Two electrons in a prolate quantum dot

Two electrons in a trap with frequencies 1.2, 1.2 and 1 have the relative Hamiltonian H = p² + ¼[1.44(x² + y²) + z²] + λ/r on ℝ³, in oscillator units, with λ = 6. E₁ ≤ E₂ ≤ … are its singlet levels that are even in z, with angular momentum 2 about that axis.

Bounds, including ρ, are rounded outwards (lower ones down, upper ones up). Gaps come from the printed numbers.

At λ = 0, the levels (i + ½) + 1.2(j + 1), with i even and j = 2, 4, …, begin with 4.1 at (0, 2), 6.1 at (2, 2), 6.5 at (0, 4), 8.1 at (4, 2), 8.5 at (2, 4), 8.9 at (0, 6) and 10.1 at (6, 2). The tangent 6/r ≥ 9/2.8 − 3r²/2.8³ takes 0.5466 off each squared trap frequency, leaving modes 0.6733 and 0.9452. So E₁ ≥ 6.386 from 3.2143 + 0.5 × 0.6733 + 3 × 0.9452 and E₂ ≥ 7.733 from 3.2143 + 2.5 × 0.6733 + 3 × 0.9452.

Trial functions are rᵏ Y(l, m = 2) exp(−0.275r²), with θ the angle from the z axis and |l| ≤ k ≤ D. H sends rᵏ to [l(l + 1) − k(k + 1)]rᵏ⁻² + λrᵏ⁻¹ + (1.1k + 1.65)rᵏ + (0.0575 − 0.11 cos²θ)rᵏ⁺², and between l = 2, 4 and 6, cos²θ has diagonal 1/7, 31/77, 5/11 and couplings √(4/147) and √(224/4719).

Levels rise with λ, and if Eₙ₊₁ ≥ ρ, a state with mean η < ρ and variance σ² proves Eₙ ≥ η − σ²/(ρ − η). So start from E₇ ≥ 10.1, and raise λ while the Ritz value of E₆ (D = 28) stays under that.
λ | Ritz values just below η | η − σ²/(ρ − η) | from here on
3 | 7.12, 7.72, 9.00, 9.44 | 10.03801 − (4.49×10⁻²⁶)/(10.1 − 10.03801) | E₆ ≥ 10.038
4.8 | 6.15, 7.71, 8.41, 9.52 | 9.99404 − (7.95×10⁻²⁵)/(10.038 − 9.99404) | E₅ ≥ 9.994
6 | 6.62, 8.09, 8.86 | 9.85604 − (1.17×10⁻²³)/(9.994 − 9.85604) | E₄ ≥ 9.856

At λ = 6, take ρ = 9.856. On the lowest three Ritz vectors, each negative eigenvalue μ of H − ρ against (H − ρ)² gives one of Lehmann's lower bounds ρ + 1/μ, from E₃ down. E₁'s gap is relative to its Coulomb shift 2.52.
D | functions | E₃ | E₂ | E₁ | σ² for E₁ | gap | time
4 | 4 | [8.74, 8.89] | [8.04, 8.22] | [6.6229, 6.6257] | 0.0080 | 0.11% | 8 ms
6 | 9 | [8.8597, 8.8622] | [8.0907, 8.0976] | [6.623852, 6.623878] | 7.8×10⁻⁵ | 0.0010% | 8 ms
8 | 16 | [8.861653, 8.861683] | [8.09430, 8.09444] | [6.62386339, 6.62386359] | 6.0×10⁻⁷ | 7.9×10⁻⁶% | 10 ms
12 | 36 | [8.861678084, 8.861678088] | [8.094393001, 8.094393014] | [6.623863500, 6.623863501] | 2.0×10⁻¹¹ | 4.0×10⁻⁸% | 20 ms
For E₁ alone, ρ = 7.733 would have served too. E₁'s trial state has weights 0.9886, 0.0113 in l = 2, 4, and under 0.0001 in each other l.